Quantum bond vibrations in a C₁₂H₁₀²⁻ skeleton with one four-membered ring and one five-membered ring

In a Su–Schrieffer–Heeger model without Coulomb terms, 14 π electrons in all, each of spin ½, move on 12 carbon atoms, bonded along 1–2–3–4–5–6–7–8–9–10–11, 5–12–8, 7–10. The one-electron matrix h has −t on each of the 13 bonds, and each t is the coordinate of its own untruncated oscillator, with the potential (t − 1)²/κ and the quantum ω. In units of an unstrained bond's hopping, κ = 0.4 and ω = 0.2. Enclose the ground energy E, counted from the free oscillators' zero-point energy.

Bounds are rounded outwards (lower ones down, upper ones up), and both terms of a bond's energy are rounded so as to lower it. The tables' gaps come from the printed numbers.

At t = 1, det(x + h) = x¹² − 13x¹⁰ + 58x⁸ − 2x⁷ − 108x⁶ + 8x⁵ + 82x⁴ − 8x³ − 22x² + 2x + 1. The occupied Hückel levels are −2.477, −1.836, −1.417, −0.906, −0.693, −0.302, 0.187, which give −14.888. A Lewis structure that doubles 1–2, 3–4, 5–12, 6–7, 8–9, at t = 1.4, gives E ≤ −5·2.4 = −12.

At any geometry the electrons' energy is at least −tr|X| + 2μ, with X = h − μ, and tr|X| ≤ tr(A + XA⁻¹X)/2 for every matrix A > 0. That is quadratic in the t's, so H lies above a set of softened harmonic oscillators. For μ = 0 and a diagonal A, each atom adds −A/2. A bond gains −ct², with c the mean of 1/A on its two atoms, and its ground energy is −c/(1 − κc) + (ω/2)(√(1 − κc) − 1).
A = 1.9, as in McClelland's bound, gives E ≥ −12·0.95 − 13(0.6667 + 0.0112) = −20.2127. Better, take A = 1.3 on the two atoms with one bond, 1.8 on the six atoms with two bonds and 2.2 on the four atoms with three bonds:
one bond of type 1–2: c = 155/234, 1 − κc = 86/117, energy −0.9012 − 0.0143
one bond of type 1–3: c = 175/286, 1 − κc = 108/143, energy −0.8102 − 0.0131
two bonds of type 2–2: c = 5/9, 1 − κc = 7/9, energy −0.7143 − 0.0119
seven bonds of type 2–3: c = 50/99, 1 − κc = 79/99, energy −0.633 − 0.0107
two bonds of type 3–3: c = 5/11, 1 − κc = 9/11, energy −0.5556 − 0.0096
So E ≥ −(2·1.3 + 6·1.8 + 4·2.2)/2 − 1·0.9155 − 1·0.8233 − 2·0.7262 − 7·0.6437 − 2·0.5652 = −19.9275.

From above, relaxing the bonds to t = 1 + κp, with p the bond order, moves the levels to −2.99, −2.26, −1.78, −1.15, −0.93, −0.41, 0.22, at an elastic cost of 1.854. From the unrounded levels, that determinant gives E ≤ −16.724, and mixing in states with one phonon and one electron–hole pair gives E ≤ −16.785 (20 ms). The unrounded levels' HOMO–LUMO gap goes from 0.469 to 0.672. The tables give upper minus lower bound relative to the upper bound's gain over Hückel, here 1.897. The choice A = |X|, with μ at the Fermi level, makes the inequality exact at one geometry. At the relaxed one its diagonal is 1.24, 1.73, 1.63, 1.59, 1.99, 1.62, 1.85, 1.93, 1.35, 1.95, 1.20, 1.60. The first two rows are worked above, and each later bound is a separate certificate with a full matrix A.
A | E ≥ | gap
a number | −20.2127 | 181%
by number of bonds | −19.9275 | 166%
|X| with every t ≈ 1.23 | −17.154 | 19%
|X| at the relaxed geometry | −17.019 | 12%
optimized (20 ms) | −17.003 | 11%

At the relaxed geometry the comparison potential touches the true one and is convex, so for classical nuclei that geometry is the global minimum (to 10⁻⁶ in energy). The optimized A leaves frequencies of 0.65, 0.70, 0.72, 0.75, 0.78, 0.79, 0.80, 0.81, 0.84, 0.86, 0.87, 0.89, 0.91 times ω. Against the determinant it loses 0.279, 4.8% of that in the potential's minimum and 95.2% in zero-point energy, while the phonon admixture gains 0.061. Uncertified:
bonds | Hückel p | relaxed t | mean t in the lower bound
1–2 | 0.84 | 1.35 | 1.34
2–3 | 0.52 | 1.18 | 1.19
3–4 | 0.72 | 1.31 | 1.29
4–5 | 0.52 | 1.20 | 1.19
5–6 | 0.56 | 1.23 | 1.22
5–12 | 0.50 | 1.20 | 1.20
6–7, 8–12 | 0.67 | 1.27 | 1.26
7–8 | 0.48 | 1.20 | 1.19
7–10 | 0.29 | 1.10 | 1.11
8–9 | 0.39 | 1.14 | 1.15
9–10 | 0.53 | 1.21 | 1.21
10–11 | 0.77 | 1.31 | 1.31

one change | range of relaxed t | E ≥, relaxed A | E ≥, optimized A | E ≤ | gap
ω = 0.03 | as above | −16.769 | −16.769 | −16.735 | 1.8%
ω = 0.3 | as above | −17.165 | −17.132 | −16.810 | 17%
ω = 0.5 | as above | −17.459 | −17.378 | −16.854 | 27%
ω = 1 | as above | −18.192 | −17.941 | −16.939 | 49%
κ = 0.1 | 1.03 to 1.08 | −15.427 | −15.425 | −15.362 | 13%
κ = 0.2 | 1.05 to 1.17 | −15.960 | −15.955 | −15.836 | 13%
κ = 0.3 | 1.08 to 1.26 | −16.491 | −16.480 | −16.310 | 12%
κ = 1.2 | 1.22 to 2.12 | unstable | −21.136 | −20.615 | 9.1%
κ = 1.5 | 1.25 to 2.42 | unstable | −22.690 | −22.070 | 8.6%